Two strictly correlated electrons in a dot of 13 squares

In the continuous plane, the density ρ is constant on unit squares, listed with their lowest corners: A (1,0) 0.1, B (2,0) 0.05, C (3,0) 0.05, D (2,1) 0.1, E (3,1) 0.05, F (0,2) 0.4, G (1,2) 0.25, H (2,2) 0.15, J (3,2) 0.05, K (4,2) 0.05, L (0,3) 0.45, M (1,3) 0.25, P (3,3) 0.05. Pairs at distance d repel with w = 1/d. V is the least mean repulsion of any plan, a joint distribution of the 2 positions with density ρ.

Bounds on V are rounded outwards (lower ones down, upper ones up). Gaps come from the printed numbers.

With ∫rρ = (3, 5.2) and ∫r²ρ ≈ 22.43, the mean d² of a pair is at most about 2(22.43 − 36.04/2) = 8.82, which would need a fixed centre of mass. As w is falling and convex in d², V ≥ 0.336.

A plan on cell centres becomes a continuous one, with the same distances, when all particles slide together across their cells. This one gives V ≤ 0.477:
probability | cells | d² | repulsion, rounded
0.1 | AM | 9 | 0.333
0.05 | BM | 10 | 0.316
0.05 | CF | 13 | 0.277
0.1 | DL | 8 | 0.354
0.05 | EF | 10 | 0.316
0.05 | FH | 4 | 0.500
0.05 | FJ | 9 | 0.333
0.05 | FK | 16 | 0.250
0.1 | FM | 2 | 0.707
0.05 | FP | 10 | 0.316
0.25 | GL | 2 | 0.707
0.1 | HL | 5 | 0.447

For a lower bound, take any plan and round each coordinate up or down at random, independently and without bias, to a mesh of spacing h. That adds a variance of h²/6 on average, so if w″ ≤ κ the repulsion rises by at most κh²/6 for each pair and axis, or κh²/3 in all. Lowering 1/d to (3c² − d²)/(2c³) for d < c makes κ = 2/c³. Whatever the plan, each cell's weight goes equally to its corners, giving node occupations m. So for any potential u on the nodes, the rounded plan costs at least the mesh bound, Σmu + min(repulsion − Σu), minimized over all their configurations. For h = 1 and c = 2.3, with an optimal u rounded:
y = 0, x = 1, 2, 3, 4: m = 0.025, 0.0375, 0.025, 0.0125; u = 0.098, 0.081, 0.042, 0
y = 1, x = 1, 2, 3, 4: m = 0.025, 0.0625, 0.0625, 0.025; u = 0.221, 0.204, 0.118, 0.042
y = 2, x = 0, 1, 2, 3, 4, 5: m = 0.1, 0.1625, 0.125, 0.0875, 0.0375, 0.0125; u = 0.252, 0.375, 0.334, 0.204, 0.081, 0.007
y = 3, x = 0, 1, 2, 3, 4, 5: m = 0.2125, 0.3375, 0.1625, 0.0625, 0.0375, 0.0125; u = 0.293, 0.416, 0.375, 0.221, 0.098, 0.014
y = 4, x = 0, 1, 2, 3, 4: m = 0.1125, 0.175, 0.0625, 0.0125, 0.0125; u = 0.2, 0.293, 0.252, 0.159, 0.081
Rounded down, Σmu is 0.5558 and the minimum is −0.1808, with particles at (2, 0) and (1, 3).

Finer meshes, with upper bounds from sliding plans across cells of side h (the best of which stands for V in gap/V), give
h | nodes | c | mesh bound | κh²/3, rounded up | V ≥ | V ≤ | gap/V | time
1 | 25 | 2.3 | 0.375 | 0.055 | 0.320 | 0.477 | 38% | 0.03 s
1/2 | 75 | 2.1 | 0.398 | 0.018 | 0.380 | 0.424 | 11% | 0.03 s
1/3 | 151 | 2 | 0.4047 | 0.0093 | 0.3954 | 0.4161 | 5.0% | 0.07 s
1/4 | 253 | 1.9 | 0.4077 | 0.0061 | 0.4016 | 0.4136 | 2.9% | 0.1 s
1/6 | 535 | 1.9 | 0.4087 | 0.0027 | 0.4060 | 0.4117 | 1.4% | 0.5 s
1/8 | 921 | 1.9 | 0.4091 | 0.0016 | 0.4075 | 0.4112 | 0.90% | 2 s

Averages over the finest plan (uncertified):
one electron in | its partner's position | distance
A, around (1.5, 0.5) | (1.2, 3.4) | 3.0
B, around (2.5, 0.5) | (1.0, 3.3) | 3.2
C, around (3.5, 0.5) | (1.1, 2.9) | 3.4
D, around (2.5, 1.5) | (0.6, 3.5) | 2.8
E, around (3.5, 1.5) | (0.7, 3.0) | 3.2
F, around (0.5, 2.5) | (2.6, 3.0) | 2.4
G, around (1.5, 2.5) | (1.2, 3.0) | 2.3
H, around (2.5, 2.5) | (0.3, 3.0) | 2.4
J, around (3.5, 2.5) | (0.6, 2.7) | 3.0
K, around (4.5, 2.5) | (1.0, 2.6) | 3.5
L, around (0.5, 3.5) | (2.2, 1.9) | 2.4
M, around (1.5, 3.5) | (0.8, 1.6) | 2.3
P, around (3.5, 3.5) | (0.7, 2.4) | 3.0